Two-dimensional H in a harmonic well and in an electric field of 600: a moment bootstrap for the energy, and which identities to add

An electron moves in the xz plane at distance r from a nucleus of charge 1 fixed at the origin. A harmonic trap centred on the origin has frequency 50 along z and 0 across. An electric field of 600 is parallel to z. E is the ground-state energy. In atomic units
  H = −∇²/2 + V, with V = −1/r + 600z + 1250z².
A large variational calculation gives E ≈ −49.3515 (computed). The task is to prove a lower bound without a basis set.

The configurations are |z| ≤ r. The lowest state is unique and has no nodes, so it is a function of r and z. With Δ = ∇²,
  |∇r|² = 1, |∇z|² = 1, ∇r·∇z = z/r, Δr = 1/r, Δz = 0.

Let ψ be the lowest state, ⟨X⟩ the mean of X with weight |ψ|², and g = ∇ ln ψ. For any function f, ⟨f(H − E)⟩ = 0, which after integrating by parts reads
  ⟨f|g|²/2 + f(V − E) − Δf/4⟩ = 0.
For any vector field Y, integrating by parts gives
  ⟨Y·g + div Y/2⟩ = 0,
where div(h∇v) = ∇h·∇v + hΔv. Here Y and ∇f must stay bounded near the charges, have no jumps, and grow at most like a power, so that no boundary term is left. The bootstrap keeps a few of these identities, forgets that they come from a wave function, and allows any probability distribution of the configuration and of g that satisfies them. The bound is the lowest energy of any allowed distribution. An identity that this distribution already satisfies can't improve it alone. One that it violates may not either, if other distributions tie with it. To prove a bound, add the identities with multipliers, so that f and Y become sums, and κ multiplies the virial theorem, ⟨|g|²/2 − V′/2⟩ = 0, where V′ is the derivative of V with respect to a dilation, which multiplies each term by its degree in length. Completing the square in g gives
  ⟨f(V − E) − κV′/2 − Δf/4 + div Y/2 − |Y|²/(2(f + κ))⟩ ≤ 0, provided that f ≥ 0 and f + κ ≥ 0.
So if the function in these brackets is nowhere negative with E₀ in place of E, then (E − E₀)⟨f⟩ ≥ 0, and E ≥ E₀. “Proved” means that this was verified rigorously for all configurations by Bernstein subdivision. Proved bounds are rounded down, and the gaps and their percentages come from the bounds and E as printed. Limits are for ε → 0⁺, and a vanishing probability can still add to a mean that is large there. The distributions are rounded, so they meet even the kept identities only to within about 3% of their terms.

Each round scans a list of 28 simple identities for single additions, taking each f with its matching Y. It also looks for groups, by adding all the identities up to some degree and, if they gain, dropping the least useful in turn. It sets aside additions that gain too little, are numerically doubtful, or would bring more than 6 new identities or 17 in all. Of the rest it keeps the one with the largest estimate of ln(old gap/new gap)/(n + 1), even if another has a better bound. Here n is the number of identities added, and the gap is to the computed E. Any other additions shown are picked afterwards, and only if their bounds are worse and don't nearly tie. The tests on the distributions also come afterwards, and play no part in the choice.

Start with (1) and (2):
  (1) f = 1: ⟨|g|²⟩/2 − ⟨1/r⟩ + 600⟨z⟩ + 1250⟨z²⟩ − E = 0.
  (2) Y = ∇r: ⟨∇r·g⟩ + ⟨1/r⟩/2 = 0.
With f = 1 and Y = 2∇r, E ≥ −75 is proved, which leaves a gap of 26 to the computed E.
The allowed distribution with the lowest energy is about this one (computed), which no wave function has:
  probability 0.956 at r = 0.24, z = −0.24 (along −z), with g = −2∇r
  probability 0.044 at r = 1.54, z = −0.24 (at 99° to +z), with g = −2∇r

Round 1. Some of the candidate identities, tested on this distribution with E = −75:
  (3) Y = ∇z: ⟨∇z·g⟩ = 0.
    Here the left side is 1.93.
  (4) Y = z∇z: ⟨z∇z·g⟩ + 1/2 = 0.
    Here the left side is −0.462 + 0.500 ≈ 0.038.
  (5) f = r: ⟨r|g|²⟩/2 − ⟨1/r⟩/4 − 1 + 600⟨rz⟩ + 1250⟨rz²⟩ − E⟨r⟩ = 0.
    Here the left side is 0.6 − 1.0 − 1.0 − 42.8 + 21.4 + 22.3 ≈ −0.5.
  (6) Y = r∇r: ⟨r∇r·g⟩ + 1 = 0.
    Here the left side is −0.59 + 1.00 ≈ 0.41.
  (7) The virial theorem, from ⟨[H, G]⟩ = 0 for the generator G of dilations: ⟨|g|²⟩/2 − ⟨1/r⟩/2 − 300⟨z⟩ − 1250⟨z²⟩ = 0.
    Here the left side is 2.0 − 2.0 + 72.0 − 72.0 ≈ 0.0.
  (8) f = z: ⟨z|g|²⟩/2 − ⟨z/r⟩ + 600⟨z²⟩ + 1250⟨z³⟩ − E⟨z⟩ = 0.
    Here the left side is −0.5 + 1.0 + 34.6 − 17.3 − 18.0 ≈ −0.2.
  (9) Y = z∇r: ⟨z∇r·g⟩ + ⟨z/r⟩ = 0.
    Here the left side is 0.480 − 0.963 ≈ −0.483.
Adding identities to those kept so far would give (computed):
  (3) and (4): E ≥ −54.4
  (5) and (6): no gain (meaning under about 1% of what is left to gain)
  (7): no gain
  (8) and (9): no gain
  (3): no gain
  (4): no gain
Keep (3) and (4). With f = 1 and Y = 2.03∇r + (10.4 + 40.7z)∇z, E ≥ −54.5 is proved, which leaves a gap of 5.1.

Round 2. Some of the candidate identities:
  (10) f = z²: ⟨z²|g|²⟩/2 − 1/2 − ⟨z²/r⟩ + 600⟨z³⟩ + 1250⟨z⁴⟩ − E⟨z²⟩ = 0.
  (11) Y = z²∇z: ⟨z²∇z·g⟩ + ⟨z⟩ = 0.
Adding identities to those kept so far would give (computed):
  (7): no gain
  (9): E ≥ −54.2
  (7), (9), (10) and (11): E ≥ −51.7
Keep (7), (9), (10) and (11). Leaving one of them out would give, for example (computed):
  (7), (9) and (10) alone: E ≥ −54.2
With f = 1 + 1.5z², Y = (2.1 + 5z)∇r + (10.3 + 27.7z − 60z²)∇z and κ = 0.04, E ≥ −51.8 is proved, which leaves a gap of 2.4.

Round 3. Some of the candidate identities:
  (12) Y = z³∇r: ⟨z³∇r·g⟩ + 2⟨z³/r⟩ = 0.
  (13) Y = z²∇r: ⟨z²∇r·g⟩ + 3⟨z²/r⟩/2 = 0.
Adding identities to those kept so far would give (computed):
  (12): E ≥ −50.50
  (13): E ≥ −50.56
  (5) and (6): no gain
  (8): E ≥ −51.55
Keep (12). With f = 1 + 3.5z², Y = (2.3 + 8.4z − 75z³)∇r + (10.85 + 31.2z − 53z²)∇z and κ = 0.1, E ≥ −50.55 is proved, which leaves a gap of 1.2.

Round 4. Some of the candidate identities:
  (14) Y = rz∇z: ⟨rz∇z·g⟩ + ⟨r⟩/2 + ⟨z²/r⟩/2 = 0.
  (15) Y = r∇z: ⟨r∇z·g⟩ + ⟨z/r⟩/2 = 0.
Adding identities to those kept so far would give (computed):
  (5) and (6): no gain
  (5), (6), (14) and (15): E ≥ −49.84
  (8): E ≥ −50.49
Keep (5), (6), (14) and (15). Leaving one of them out would give, for example (computed):
  (5), (6) and (14) alone: no gain
  (5), (6) and (15) alone: no gain
With f = 1 + 4.63r + 2.3z², Y = (4.73 + 10r + 9z − 40z³)∇r + (11.92 + 55.6r + 24z + 230rz − 50z²)∇z and κ = 0.3, E ≥ −49.86 is proved, which leaves a gap of 0.51.
One more round was tried, but did not end in a better proved bound.

With 13 identities, the gap is 2.0% of the first one.